Closed-walk bounds for the Γ-matrix Kitaev model on the pendant-spin trellis lattice, K = (2, 3, 3, 3)

Eight-level systems, each with seven anticommuting Hermitian matrices Γ that square to 1, sit on the infinite trellis lattice with one extra site hanging from every site. Its 2D cell has four sites (A1, A2, B1, B2), and A1(1,0) is A1 shifted by (1,0) cells. Each cell's seven bonds form four symmetry classes:
class 1, K₁ = 2: A1–A1(1,0), A2–A2(1,0) (making chains)
class 2, K₂ = 3: A1–A2, A1–A2(1,0) (making chains)
class 3, K₃ = 3: A1–A2(0,1) (making dimers)
class 4, K₄ = 3: A1–B2, A2–B1 (to the pendant sites, making dimers)
A site uses a different Γ for each of its bonds in H = Σ K ΓᵢΓⱼ. Bound the ground-state energy per site, e, without assuming a flux sector.

Bounds are rounded outwards (lower ones down, upper ones up). Gaps come from the printed bounds.

Kitaev's mapping turns H into free Majorana fermions with conserved bond signs uᵢⱼ = −uⱼᵢ = ±1. For the best signs, e = −⟨|ε|⟩/2, averaged over the eigenvalues ε of Mᵢⱼ = iKuᵢⱼ. Row sums show |ε| ≤ 16. The moments μₙ = ⟨εⁿ⟩ count closed walks, and odd loops cancel against their reverses. Let w₁, w₂, w₃, w₄, w₅, w₆ be the mean product of iu around these loops, from −1 (π flux) to 1:
w₁: A1–A2–A2(1,0)–A1(1,0), two squares a cell
w₂: A1–A1(1,0)–A2(1,1)–A2(0,1), one square a cell
w₃: A1–A2–A2(1,0)–A1(1,0)–A2(1,1)–A2(0,1), four hexagons a cell
w₄: A1–A2(1,0)–A1(1,0)–A2(1,1)–A1(0,1)–A2(0,1), one hexagon a cell
w₅: A1–A2–A2(1,0)–A2(2,0)–A1(2,0)–A1(1,0), two hexagons a cell
w₆: A1–A1(1,0)–A1(2,0)–A2(2,1)–A2(1,1)–A2(0,1), one hexagon a cell
With ΣK² = 44 at A1 and 9 at B1,
  μ₂ = 53/2
  μ₄ = 3597/2 + 144w₁ + 72w₂
  μ₆ = 151867 + 30456w₁ + 16200w₂ + 3888w₃ + 2187w₄ + 864w₅ + 432w₆
  μ₈ = 28074709/2 + 4646304w₁ + 2595312w₂ + 1114560w₃ + 589032w₄ + 254592w₅ + 137664w₆ + 503280v
where −1 ≤ v ≤ 1 averages the 58 further loops a cell that 8 steps can trace.

Cauchy–Schwarz gives e ≥ −√μ₂/2 ≥ −2.5740. An even polynomial that touches t = |ε| from above at 3 and 19/2 uses more:
  2401011 + 358363t² − 3632t⁴ + 16t⁶ − 1781250t = (t − 3)²(2t − 19)²(739 + 100t + 4t²) ≥ 0.
Averaging gives 1781250⟨|ε|⟩ ≤ 15590701/2 − 35712w₁ − 2304w₂ + 62208w₃ + 34992w₄ + 13824w₅ + 6912w₆, which is at most 15902605/2, at w₁ = −1, w₂ = −1, w₃ = 1, w₄ = 1, w₅ = 1 and w₆ = 1. So e ≥ −3180521/1425000 > −2.2320.

For a trial sector, take u = 1 along each bond as listed, but −1 on A2–A2(1,0) and A1–A2, repeated in every cell. Then w₁ = −1, w₂ = −1, w₃ = 1, w₄ = 1, w₅ = 1 and w₆ = 1, and this sector has μ₄ = 3165/2 and μ₆ = 112582. Hölder's inequality gives e ≤ −√(μ₂³/μ₄)/2 ≤ −1.7146, and polynomials under |ε| of degree 8 and 60 give −1.8744 and −2.0801. An uncertified band sum is −2.0805.

Any even polynomial above |ε| on [0, 16] bounds e from below once every loop is given its worst flux. A linear program picks one of each degree, and Sturm's theorem checks it. The last two columns describe the uncertified optimum, and like the gap they use the loop relations.
degree | loop types | e ≥ | with loop relations | relative gap to −2.0801 | touches at t | w₁, w₂, w₃, w₄
2 | 0 | −2.5740 | −2.5740 | 24% | 5.1 | –
4 | 2 | −2.4728 | −2.4728 | 19% | 4.8, 16.0 | −1, −1
6 | 6 | −2.2298 | −2.2240 | 6.9% | 3.0, 9.2 | −0.40, −0.40, 1, 1
8 | 27 | −2.2127 | −2.1975 | 5.6% | 2.7, 8.7, 16.0 | −0.60, −0.60, 1, 1
10 | 150 | −2.1709 | −2.1351 | 2.6% | 2.2, 7.5, 10.5 | −0.56, −0.56, 0.66, 0.66
Loops of types 1 and 2 merge into one of type 3, whose sign is their product. That relation requires −w₁ + w₂ + w₃ ≤ 1. Without the relations, the optimum at degree 6 has w₁ = −1, w₂ = 1 and w₃ = 1, which makes the left side 3.

The best lower bound is the table's entry for degree 10 with loop relations, from a separate polynomial that isn't printed. So −2.1351 ≤ e ≤ −2.0801. The 0.055 between the bounds is too wide for this energy argument to fix the sign of w₁, w₂ or w₃. Only w₁, w₂ and w₃ were tested in this way.